Density-matrix bounds for dimethylzinc (CH₃ZnCH₃) as the Zn–C1 bond stretches, (4e, 6o)

The model geometry is D3d, with these bond lengths in Å: each Zn–C 2.04; C1–H1, C1–H2, C1–H3, C2–H4, C2–H5, C2–H6 1.09. Angles: C1–Zn–C2 180°, H1–C1–Zn 112°. Dihedrals: H1–C1–C2–H4 −60°, H2–C1–C2–H4 180°. From there Zn–C1 is set to r = 1.7, 2.04, 2.4, 3, 3.5, 4.1 and 5.1 Å, the pieces moving rigidly. At each point H is the Coulomb Hamiltonian of 4 electrons in the 6 natural orbitals of a ¹A′ CASSCF/def2-SVP solution, with 22 inner orbitals (16 a′, 6 a″) kept full. This finite model is defined by its integrals in double precision, and its lower bounds say nothing about the continuum.

Orbitals at 2.04 Å (Cs labels; main atomic weights):
1 (a′): σ(Zn–C); Zn 4s 41%, C1 2p 31%
2 (a′): σ(Zn–C); C2 2p 44%, C1 2p 26%
3 (a′): σ*(Zn–C); Zn 4s 51%, C1 2p 15%
4 (a′): σ*(Zn–C); Zn 4p 68%, non-valence 23%
5 (a′): σ*(C2–H4); C2 2p 20%, Zn 4p 20%, H4 1s 17%, non-valence 35%
6 (a″): σ*(C2–H5, C2–H6); H5/H6 1s 25%, C2 2p 20%, Zn 4p 20%, non-valence 35%

E(r) is H's lowest singlet eigenvalue, in millihartree (mEh) from −1856.710 hartree. The correlation energy will mean its depth below the restricted Hartree–Fock solution of H that is reached from Φ, the closed-shell determinant of these orbitals with most weight in that state. How do the lower bounds hold up along this path, and do MP2 or coupled cluster fall below them?

Energy bounds are rounded outwards (lower ones down, upper ones up), and MP2, CCSD and CCSD(T) energies towards E. The bounds' gaps, and the percentages that follow, come from the printed numbers, and are rounded up where marked ≤.

⟨H⟩ is linear in the one- and two-electron density matrices (the moments), so its minimum under conditions that every state obeys is a lower bound, here certified in interval arithmetic. The minimizing moments are called the optimum. With annihilators a, occupations n = a†a and their total N, ⟨B†B⟩ ≥ 0 for any linear combination B of monomials aa (D), a†a† (Q) or a†a (G). For aaa (T1) or a†aa (T2), the three-electron terms cancel in ⟨B†B + BB†⟩ ≥ 0. The moments are spin-invariant, and obey the sum rules ⟨X(N − 4)⟩ = ⟨XS_z⟩ = 0 for X = 1 or a†a.

Full CI gives the trial state Ψ (¹A′), which is numerically exact, so the gaps below are the lower bounds' own slack.
r | natural occupations | weight of Φ | correlation energy | E ≤
1.7 Å | 1.99 1.97 0.03 0.01 0.00 0.00 | 0.98 | 31.5 | 1.308
2.04 Å | 1.98 1.96 0.04 0.01 0.00 0.00 | 0.97 | 35.1 | −35.257
2.4 Å | 1.97 1.94 0.06 0.02 0.00 0.00 | 0.96 | 41.3 | −16.925
3 Å | 1.97 1.83 0.17 0.02 0.00 0.00 | 0.90 | 59.2 | 29.090
3.5 Å | 1.97 1.63 0.37 0.02 0.00 0.00 | 0.80 | 83.4 | 55.175
4.1 Å | 1.97 1.36 0.64 0.02 0.00 0.00 | 0.67 | 120 | 69.314
5.1 Å | 1.97 1.10 0.90 0.02 0.00 0.00 | 0.54 | 168 | 74.260

Lower bounds, with each gap as a share of the correlation energy:
r | DQ | DQG | DQG+T1 | DQG+T1+T2
1.7 Å | −6.48 (25%) | 1.158 (0.48%) | 1.280 (0.089%) | 1.307 (≤ 0.0032%)
2.04 Å | −44.72 (27%) | −35.509 (0.72%) | −35.301 (0.13%) | −35.258 (≤ 0.0029%)
2.4 Å | −27.43 (25%) | −17.330 (0.98%) | −16.991 (0.16%) | −16.926 (≤ 0.0025%)
3 Å | 18.18 (18%) | 28.357 (1.2%) | 28.935 (0.26%) | 29.089 (≤ 0.0017%)
3.5 Å | 44.05 (13%) | 54.242 (1.1%) | 54.914 (0.31%) | 55.174 (≤ 0.0012%)
4.1 Å | 58.15 (9.3%) | 68.374 (0.78%) | 69.001 (0.26%) | 69.313 (≤ 0.00084%)
5.1 Å | 62.94 (6.7%) | 73.415 (0.50%) | 73.964 (0.18%) | 74.259 (≤ 0.00060%)
mean seconds | 0.04 | 0.07 | 0.1 | 0.6

Next is the DQG optimum, uncertified. An eigenvalue is the least value of a condition's mean square over B with coefficients of norm 1 (– if above −10⁻⁵).
r | DQG gap | largest difference from Ψ's occupations | T1 eigenvalue | T2 eigenvalue | gap closed by T1
1.7 Å | 0.150 | 0.0002 | −0.00030 | −0.00052 | 81%
2.04 Å | 0.252 | 0.0006 | −0.00059 | −0.0010 | 83%
2.4 Å | 0.405 | 0.0014 | −0.00093 | −0.0017 | 84%
3 Å | 0.733 | 0.0029 | −0.0018 | −0.0035 | 79%
3.5 Å | 0.933 | 0.0024 | −0.0021 | −0.0046 | 72%
4.1 Å | 0.940 | 0.0020 | −0.0022 | −0.0049 | 67%
5.1 Å | 0.845 | 0.0024 | −0.0022 | −0.0050 | 65%

At 2.04 Å, Ψ has the leading weights |220000⟩ 0.972, |202000⟩ 0.0091, |111100⟩ 0.0083 (digits are occupations of that point's natural orbitals, in order). The DQG optimum violates T2, for example on orbitals 2 [σ(Zn–C)] and 3, 4 [σ*(Zn–C)]. Take B₁ = a†₂↓a₄↑a₂↑ and B₂ = a†₃↓a₄↑a₃↑ (braces are anticommutators).
rounded mean of | Ψ | DQG
{B₁†, B₁} = n₂↑(1−n₂↓)n₄↑ + (1−n₂↑)n₂↓(1−n₄↑) = n₂↓ − n₂↑n₂↓ + n₂↑n₄↑ − n₂↓n₄↑ | 0.00430 | 0.00306
{B₂†, B₂} = n₃↑(1−n₃↓)n₄↑ + (1−n₃↑)n₃↓(1−n₄↑) | 0.00009 | −0.00007
{B₁†, B₂} = [n₄↑ + (1−n₄↑)]a†₂↑a†₃↓a₃↑a₂↓ = a†₂↑a†₃↓a₃↑a₂↓ | 0.00053 | 0.00093
The last column's −0.00007 for B₂ is already impossible, and the cross term makes it worse. For B = B₁ − 3B₂, ⟨B†B + BB†⟩ = 0.00306 − 9×0.00007 − 6×0.00093 = −0.00315, against 0.00193 in Ψ. Alone, this 2×2 block gives E ≥ −35.472, closing 15% of the gap.

That optimum also violates T1, for example on orbitals 1, 2 [σ(Zn–C)] and 3 [σ*(Zn–C)]. Take B₁ = a₃↑a₂↓a₁↑ and B₂ = a₃↓a₂↑a₁↑.
rounded mean of | Ψ | DQG
{B₁†, B₁} = n₁↑n₂↓n₃↑ + (1−n₁↑)(1−n₂↓)(1−n₃↑) = 1 − n₁↑ − n₂↓ − n₃↑ + n₁↑n₂↓ + n₁↑n₃↑ + n₂↓n₃↑ | 0.00431 | 0.00312
{B₂†, B₂} = n₁↑n₂↑n₃↓ + (1−n₁↑)(1−n₂↑)(1−n₃↓) | 0.00010 | 0.00000
{B₁†, B₂} = [n₁↑ + (1−n₁↑)]a†₂↓a†₃↑a₃↓a₂↑ = a†₂↓a†₃↑a₃↓a₂↑ | 0.00053 | 0.00093
In the last column B₂ has a mean square of about zero, which by Cauchy–Schwarz leaves no room for such a cross term. For B = B₁ − 3B₂, ⟨B†B + BB†⟩ = 0.00312 + 9×0.00000 − 6×0.00093 = −0.00246, against 0.00203 in Ψ. Alone, this 2×2 block gives E ≥ −35.503, closing 2.4% of the gap.

At 4.1 Å, where the DQG gap is largest in mEh, Ψ has the leading weights |220000⟩ 0.668, |202000⟩ 0.314, |111100⟩ 0.0053. The DQG optimum violates T2, for example on orbitals 1 [σ(Zn–C2)], 2 [σ(Zn–C1)], 3 [σ*(Zn–C1)] and 4 [σ*(Zn–C2)]. Take B₁ = a†₄↓a₃↑a₁↑ and B₂ = a†₁↓a₂↑a₁↑.
rounded mean of | Ψ | DQG
{B₁†, B₁} = n₁↑n₃↑(1−n₄↓) + (1−n₁↑)(1−n₃↑)n₄↓ = n₄↓ + n₁↑n₃↑ − n₁↑n₄↓ − n₃↑n₄↓ | 0.3177 | 0.3171
{B₂†, B₂} = n₁↑(1−n₁↓)n₂↑ + (1−n₁↑)n₁↓(1−n₂↑) | 0.0011 | 0.0005
{B₁†, B₂} = [n₁↑ + (1−n₁↑)]a†₁↓a†₃↑a₄↓a₂↑ = a†₁↓a†₃↑a₄↓a₂↑ | −0.0128 | −0.0165
In the last column the cross term's size exceeds the Cauchy–Schwarz limit √(0.3171×0.0005) = 0.0126. For B = B₁ + 14B₂, ⟨B†B + BB†⟩ = 0.3171 + 196×0.0005 − 28×0.0165 = −0.0469, against 0.1749 in Ψ. Alone, this 2×2 block gives E ≥ 68.395, closing 2.2% of the gap.

That optimum also violates T1, for example on orbitals 1 [σ(Zn–C2)], 2 [σ(Zn–C1)], 3 [σ*(Zn–C1)] and 4 [σ*(Zn–C2)]. Take B₁ = a₂↑a₁↓a₁↑, B₂ = a₄↓a₄↑a₂↑ and B₃ = a₄↑a₃↑a₁↓.
rounded mean of | Ψ | DQG
{B₁†, B₁} = n₁↑n₁↓n₂↑ + (1−n₁↑)(1−n₁↓)(1−n₂↑) = 1 − n₁↑ − n₁↓ − n₂↑ + n₁↑n₁↓ + n₁↑n₂↑ + n₁↓n₂↑ | 0.6714 | 0.6760
{B₂†, B₂} = n₂↑n₄↑n₄↓ + (1−n₂↑)(1−n₄↑)(1−n₄↓) | 0.3188 | 0.3190
{B₃†, B₃} = n₁↓n₃↑n₄↑ + (1−n₁↓)(1−n₃↑)(1−n₄↑) | 0.0031 | 0.0010
{B₁†, B₂} = [n₂↑ + (1−n₂↑)]a†₁↑a†₁↓a₄↓a₄↑ = a†₁↑a†₁↓a₄↓a₄↑ | −0.0729 | −0.0771
{B₁†, B₃} = −[n₁↓ + (1−n₁↓)]a†₁↑a†₂↑a₄↑a₃↑ = −a†₁↑a†₂↑a₄↑a₃↑ | −0.0177 | −0.0229
{B₂†, B₃} = −[n₄↑ + (1−n₄↑)]a†₂↑a†₄↓a₃↑a₁↓ = −a†₂↑a†₄↓a₃↑a₁↓ | 0.0128 | 0.0165
For B = B₁ − B₂ + 23B₃, the last column gives ⟨B†B + BB†⟩ = 0.6760 + 0.3190 + 529×0.0010 + 2×0.0771 − 46×0.0229 − 46×0.0165 = −0.1342, against 1.3729 in Ψ. Alone, this 3×3 block gives E ≥ 68.376, closing 0.2% of the gap.

At 5.1 Å, Ψ has the leading weights |220000⟩ 0.540, |202000⟩ 0.442, |111100⟩ 0.0057. The DQG optimum violates T2, for example on orbitals 1 [σ(Zn–C2)], 2 [σ(Zn–C1)], 3 [σ*(Zn–C1)] and 4 [σ*(Zn–C2)]. Take B₁ = a†₄↓a₂↑a₁↑, B₂ = a†₁↓a₄↑a₂↑ and B₃ = a†₂↓a₃↑a₂↑.
rounded mean of | Ψ | DQG
{B₁†, B₁} = n₁↑n₂↑(1−n₄↓) + (1−n₁↑)(1−n₂↑)n₄↓ = n₄↓ + n₁↑n₂↑ − n₁↑n₄↓ − n₂↑n₄↓ | 0.5427 | 0.5437
{B₂†, B₂} = (1−n₁↓)n₂↑n₄↑ + n₁↓(1−n₂↑)(1−n₄↑) | 0.4458 | 0.4468
{B₃†, B₃} = n₂↑(1−n₂↓)n₃↑ + (1−n₂↑)n₂↓(1−n₃↑) | 0.0047 | 0.0041
{B₁†, B₂} = [n₂↑ + (1−n₂↑)]a†₁↑a†₁↓a₄↓a₄↑ = a†₁↑a†₁↓a₄↓a₄↑ | −0.0725 | −0.0761
{B₁†, B₃} = [n₂↑ + (1−n₂↑)]a†₁↑a†₂↓a₄↓a₃↑ = a†₁↑a†₂↓a₄↓a₃↑ | 0.0341 | 0.0387
{B₂†, B₃} = −[n₂↑ + (1−n₂↑)]a†₂↓a†₄↑a₃↑a₁↓ = −a†₂↓a†₄↑a₃↑a₁↓ | −0.0312 | −0.0357
For B = B₁ − B₂ − 13B₃, the last column gives ⟨B†B + BB†⟩ = 0.5437 + 0.4468 + 169×0.0041 + 2×0.0761 − 26×0.0387 − 26×0.0357 = −0.0988, against 0.2300 in Ψ. Alone, this 3×3 block, the better of two tried, gives E ≥ 73.426, closing 1.3% of the gap.

MP2, CCSD (iterated from the CISD amplitudes) and CCSD(T) are floating-point values for the same H, on the restricted Hartree–Fock solution that Φ relaxes to. A value below a lower bound is marked with the first rung that shows it. Unmarked values lie above E.
r | HOMO–LUMO gap (hartree) | MP2 | CCSD | CCSD(T)
1.7 Å | 0.87 | 11.3 | 1.353 | 1.321
2.04 Å | 0.77 | −23.3 | −35.194 | −35.237
2.4 Å | 0.62 | −1.4 | −16.818 | −16.890
3 Å | 0.41 | 55.3 | 29.40 | 29.176
3.5 Å | 0.30 | 95.4 | 55.86 | 55.277
4.1 Å | 0.22 | 126.6 | 70.53 | 69.188 < DQG+T1+T2
5.1 Å | 0.14 | 133.2 | 76.00 | 73.40 < DQG
CCSD(T) is below this H's exact energy at 4.1 Å and 5.1 Å, at 5.1 Å by at least 74.259 − 73.40 = 0.859 mEh (0.51% of the correlation energy).

One point's lower bound and another's upper bound enclose E(5.1 Å) − E(2.04 Å), which the trial energies put at 109.517.
conditions | at least | at most | width over that
DQG | 73.415 − (−35.257) = 108.672 | 74.260 − (−35.509) = 109.769 | 1.0%
DQG+T1 | 73.964 − (−35.257) = 109.221 | 74.260 − (−35.301) = 109.561 | 0.31%
DQG+T1+T2 | 74.259 − (−35.257) = 109.516 | 74.260 − (−35.258) = 109.518 | 0.0018%
DQ proves that 2.04 Å is the lowest of these points in this orbital space.